A sum of squares for spinless fermions on a graph of six sites and seven bonds

The c are fermion operators, and n = c†c. There are N particles. Enclose the lowest eigenvalue E₀ of
  (a) H = n₁n₂ + n₁n₃ + n₂n₃ + n₃n₄ + n₃n₅ + n₃n₆ + n₅n₆ + (2c†₁c₂ + 2c†₁c₃ + 2c†₂c₃ + 2c†₃c₄ + 2c†₃c₅ + 2c†₃c₆ + 2c†₅c₆ + h.c.); N = 4
  (b) H = n₁n₂ + n₁n₃ + n₂n₃ − 2n₃n₄ + n₃n₅ + n₃n₆ + n₅n₆ − (3c†₁c₂ + 3c†₁c₃ + 3c†₂c₃ − 2c†₃c₄ + 3c†₃c₅ + 3c†₃c₆ + 3c†₅c₆ + h.c.); N = 3

Bounds are rounded outwards (lower ones down, upper ones up). Unless stated otherwise, percentages come from the rounded numbers as printed.

(a) The aim is to write the energy as a constant plus squares A†A, whose means cannot be negative. H is unchanged by complex conjugation and the site permutations (1 5 2 6) and (1 2). Average the ground state over the group that these generate, and write ≃ between operators that then have equal means. Then H ≃ 8c†₁c₂ + 16c†₁c₃ + 4c†₃c₄ + 2n₁n₂ + 4n₁n₃ + n₃n₄. Take
  A₁ = c₁ + c₂ + 11c₃ + 3c₄ + 8c₅ + 8c₆
    A₁†A₁ = n₁ + n₂ + 121n₃ + 9n₄ + 64n₅ + 64n₆ + (c†₁c₂ + 11c†₁c₃ + 3c†₁c₄ + 8c†₁c₅ + 8c†₁c₆ + 11c†₂c₃ + 3c†₂c₄ + 8c†₂c₅ + 8c†₂c₆ + 33c†₃c₄ + 88c†₃c₅ + 88c†₃c₆ + 24c†₄c₅ + 24c†₄c₆ + 64c†₅c₆ + h.c.) ≃ 130n₁ + 121n₃ + 9n₄ + 130c†₁c₂ + 396c†₁c₃ + 108c†₁c₄ + 64c†₁c₅ + 66c†₃c₄
  A₂ = 5c†₂ − 8c†₃ + 5c†₄ + 9c†₅ − 3c†₆ − 3n₃c†₅ + 3n₃c†₆ + 6n₅c†₆ − 6n₆c†₅
    A₂†A₂ = 204 − 25n₂ − 118n₃ − 25n₄ − 81n₅ − 81n₆ + 81n₃n₅ + 45n₃n₆ + 72n₅n₆ − 72n₃n₅n₆ + (40c†₂c₃ − 25c†₂c₄ − 45c†₂c₅ + 15c†₂c₆ + 40c†₃c₄ + 48c†₃c₅ − 45c†₄c₅ + 15c†₄c₆ − 9c†₅c₆ + 15n₃c†₂c₅ − 15n₃c†₂c₆ + 15n₃c†₄c₅ − 15n₃c†₄c₆ + 9n₃c†₅c₆ − 30n₅c†₂c₆ + 48n₅c†₃c₆ − 30n₅c†₄c₆ + 30n₆c†₂c₅ − 48n₆c†₃c₅ + 30n₆c†₄c₅ + h.c.) ≃ 204 − 187n₁ − 118n₃ − 25n₄ − 18c†₁c₂ + 176c†₁c₃ − 110c†₁c₄ − 60c†₁c₅ + 80c†₃c₄ + 72n₁n₂ + 126n₁n₃ + 18n₃c†₁c₂ − 72n₁n₂n₃
  A₃ = 7c†₁ − 8c†₂ + 5c†₃ + n₃c†₂ − 5n₄c†₃
    A₃†A₃ = 138 − 49n₁ − 64n₂ − 40n₃ − 25n₄ + 15n₂n₃ + 25n₃n₄ + (56c†₁c₂ − 35c†₁c₃ + 35c†₂c₃ − 7n₃c†₁c₂ + 35n₄c†₁c₃ − 35n₄c†₂c₃ + h.c.) ≃ 138 − 113n₁ − 40n₃ − 25n₄ + 112c†₁c₂ + 15n₁n₃ + 25n₃n₄ − 14n₃c†₁c₂
  (Σn − 4) ≃ −4 + 4n₁ + n₃ + n₄, whose mean is 0
Let W = 2A₁†A₁ + 2A₂†A₂ + 3A₃†A₃ + 114(Σn − 4), and compare it with the energy term by term:
operator | coefficient in W | in 72H
c†₁c₂ | 2·130 + 2·(−18) + 3·112 = 560 | 576
c†₁c₃ | 2·396 + 2·176 = 1144 | 1152
c†₃c₄ | 2·66 + 2·80 = 292 | 288
n₁n₂ | 2·72 = 144 | 144
n₁n₃ | 2·126 + 3·15 = 297 | 288
n₃n₄ | 3·25 = 75 | 72
n₁ | 2·130 + 2·(−187) + 3·(−113) + 114·4 = 3 | 0
c†₁c₄ | 2·108 + 2·(−110) = −4 | 0
c†₁c₅ | 2·64 + 2·(−60) = 8 | 0
n₃ | 2·121 + 2·(−118) + 3·(−40) + 114 = 0 | 0
n₄ | 2·9 + 2·(−25) + 3·(−25) + 114 = 7 | 0
n₃c†₁c₂ | 2·18 + 3·(−14) = −6 | 0
n₁n₂n₃ | 2·(−72) = −144 | 0
1 | 2·204 + 3·138 + 114·(−4) = 366 | 0
So 72H ≃ W − 366 − 3n₁ − 7n₄ + 16c†₁c₂ + 8c†₁c₃ + 4c†₁c₄ − 8c†₁c₅ − 4c†₃c₄ − 9n₁n₃ − 3n₃n₄ + 6n₃c†₁c₂ + 144n₁n₂n₃. As ⟨W⟩ ≥ 0 and products of n's have means in [0, 1] and the other terms in [−½, ½], E₀ ≥ (−366 − 3 − 7 − 8 − 4 − 2 − 4 − 2 − 9 − 3 − 3)/72 = −137/24 ≥ −5.7084.

For an upper bound, take the state (unnormalized; a ket lists its sites' occupations, and its own creation operators stand in the order of those sites):
  |111010⟩ − |111001⟩ − 4|110110⟩ + 4|110101⟩ + 4|101110⟩ − 4|101101⟩ + |101011⟩ − 4|100111⟩ − 4|011110⟩ + 4|011101⟩ − |011011⟩ + 4|010111⟩ on sites 1, 2, 3, 4, 5 and 6, with ⟨c†₁c₂⟩ = ⟨c†₅c₆⟩ = −49/132, ⟨c†₁c₃⟩ = ⟨c†₂c₃⟩ = ⟨c†₃c₅⟩ = ⟨c†₃c₆⟩ = −8/33, ⟨c†₃c₄⟩ = −4/33, ⟨n₁n₂⟩ = ⟨n₅n₆⟩ = 17/66, ⟨n₁n₃⟩ = ⟨n₂n₃⟩ = ⟨n₃n₅⟩ = ⟨n₃n₆⟩ = 35/132, ⟨n₃n₄⟩ = 16/33
This gives 8·(−49/132) + 16·(−8/33) + 4·(−4/33) = −22/3 from the hopping and 2·(17/66) + 4·(35/132) + 16/33 = 68/33 from the interaction. So ⟨H⟩ = −58/11 ≤ −5.2727.

Hence −5.7084 ≤ E₀ ≤ −5.2727, a gap of 5.9% of the energy that the trial state gains by hopping (7.333). Numerically (uncertified) E₀ ≈ −5.2840, so the lower bound has 97% of the slack. Of the unrounded lower bound's slack in the ground state, in shares rounded to add up, the squares in turn hold 6%, 9%, 1%, and the leftover terms 84%.

(b) Average as before. Then H ≃ −12c†₁c₂ − 24c†₁c₃ + 4c†₃c₄ + 2n₁n₂ + 4n₁n₃ − 2n₃n₄. Take
  A₁ = 9c₃ + 4c₄ + 2n₁c₃ − 4n₃c₄ − 9n₄c₃
    A₁†A₁ = 81n₃ + 16n₄ + 40n₁n₃ − 97n₃n₄ − 36n₁n₃n₄ + (36c†₃c₄ + 8n₁c†₃c₄ + h.c.) ≃ 81n₃ + 16n₄ + 72c†₃c₄ + 40n₁n₃ − 97n₃n₄ + 16n₁c†₃c₄ − 36n₁n₃n₄
  A₂ = 4c₁ − 4c₃ − c₄ + 3c₅
    A₂†A₂ = 16n₁ + 16n₃ + n₄ + 9n₅ − (16c†₁c₃ + 4c†₁c₄ − 12c†₁c₅ − 4c†₃c₄ + 12c†₃c₅ + 3c†₄c₅ + h.c.) ≃ 25n₁ + 16n₃ + n₄ − 56c†₁c₃ − 14c†₁c₄ + 24c†₁c₅ + 8c†₃c₄
  A₃ = 11n₅c†₆ + 2n₆c†₃ + 12n₆c†₅
    A₃†A₃ = 121n₅ + 148n₆ − 4n₃n₆ − 265n₅n₆ − (132c†₅c₆ + 22n₅c†₃c₆ + 24n₆c†₃c₅ + h.c.) ≃ 269n₁ − 264c†₁c₂ − 265n₁n₂ − 4n₁n₃ − 92n₁c†₂c₃
  A₄ = c†₁ + c†₂ + 7c†₃ − c†₄ + 6c†₅ + 6c†₆ − 2n₅c†₃
    A₄†A₄ = 124 − n₁ − n₂ − 49n₃ − n₄ − 60n₅ − 36n₆ + 24n₃n₅ − (c†₁c₂ + 7c†₁c₃ − c†₁c₄ + 6c†₁c₅ + 6c†₁c₆ + 7c†₂c₃ − c†₂c₄ + 6c†₂c₅ + 6c†₂c₆ − 7c†₃c₄ + 30c†₃c₅ + 42c†₃c₆ − 6c†₄c₅ − 6c†₄c₆ + 36c†₅c₆ − 2n₅c†₁c₃ − 2n₅c†₂c₃ + 2n₅c†₃c₄ − 12n₅c†₃c₆ + h.c.) ≃ 124 − 98n₁ − 49n₃ − n₄ − 74c†₁c₂ − 172c†₁c₃ + 28c†₁c₄ − 48c†₁c₅ + 14c†₃c₄ + 24n₁n₃ + 24n₁c†₂c₃ − 4n₁c†₃c₄ + 8n₁c†₃c₅
  A₅ = c†₃c₅ − 4n₁n₃
    A₅†A₅ = n₅ + 16n₁n₃ − n₃n₅ − (4n₁c†₃c₅ + h.c.) ≃ n₁ + 15n₁n₃ − 8n₁c†₃c₅
  (Σn − 3) ≃ −3 + 4n₁ + n₃ + n₄, whose mean is 0
Let W = A₁†A₁ + 8A₂†A₂ + A₃†A₃ + 4A₄†A₄ + 4A₅†A₅ − 20(Σn − 3):
operator | in W | in 48H
c†₁c₂ | −264 + 4·(−74) = −560 | −576
c†₁c₃ | 8·(−56) + 4·(−172) = −1136 | −1152
c†₃c₄ | 72 + 8·8 + 4·14 = 192 | 192
n₁n₂ | −265 | 96
n₁n₃ | 40 − 4 + 4·24 + 4·15 = 192 | 192
n₃n₄ | −97 | −96
n₁n₃n₄ | −36 | 0
n₁c†₃c₄ | 16 + 4·(−4) = 0 | 0
n₃ | 81 + 8·16 + 4·(−49) − 20 = −7 | 0
n₄ | 16 + 8 + 4·(−1) − 20 = 0 | 0
n₁ | 8·25 + 269 + 4·(−98) + 4 − 20·4 = 1 | 0
c†₁c₄ | 8·(−14) + 4·28 = 0 | 0
c†₁c₅ | 8·24 + 4·(−48) = 0 | 0
n₁c†₂c₃ | −92 + 4·24 = 4 | 0
n₁c†₃c₅ | 4·8 + 4·(−8) = 0 | 0
1 | 4·124 − 20·(−3) = 556 | 0
So 48H ≃ W − 556 − n₁ + 7n₃ − 16c†₁c₂ − 16c†₁c₃ + 361n₁n₂ + n₃n₄ − 4n₁c†₂c₃ + 36n₁n₃n₄. Thus E₀ ≥ (−556 − 1 − 8 − 8 − 2)/48 = −575/48 ≥ −11.9792.

For an upper bound, take the state:
  3|101100⟩ + |101010⟩ + |101001⟩ − 4|100110⟩ − 4|100101⟩ + 3|011100⟩ + |011010⟩ + |011001⟩ − 4|010110⟩ − 4|010101⟩ − 3|001110⟩ − 3|001101⟩ on sites 1, 2, 3, 4, 5 and 6, with ⟨c†₁c₂⟩ = ⟨c†₅c₆⟩ = 43/104, ⟨c†₁c₃⟩ = ⟨c†₂c₃⟩ = ⟨c†₃c₅⟩ = ⟨c†₃c₆⟩ = 3/13, ⟨c†₃c₄⟩ = −2/13, ⟨n₁n₂⟩ = ⟨n₅n₆⟩ = 0, ⟨n₁n₃⟩ = ⟨n₂n₃⟩ = ⟨n₃n₅⟩ = ⟨n₃n₆⟩ = 11/104, ⟨n₃n₄⟩ = 9/26
This gives −12·(43/104) − 24·(3/13) + 4·(−2/13) = −289/26 from the hopping and 4·(11/104) − 2·(9/26) = −7/26 from the interaction. So ⟨H⟩ = −148/13 ≤ −11.3846.

Hence −11.9792 ≤ E₀ ≤ −11.3846, a gap of 5.3% of the energy that the trial state gains by hopping (11.115). Numerically E₀ ≈ −11.4031, so the lower bound has 97% of the slack. The squares hold 5%, 9%, 6%, 8%, 17%, and the leftover terms 55%.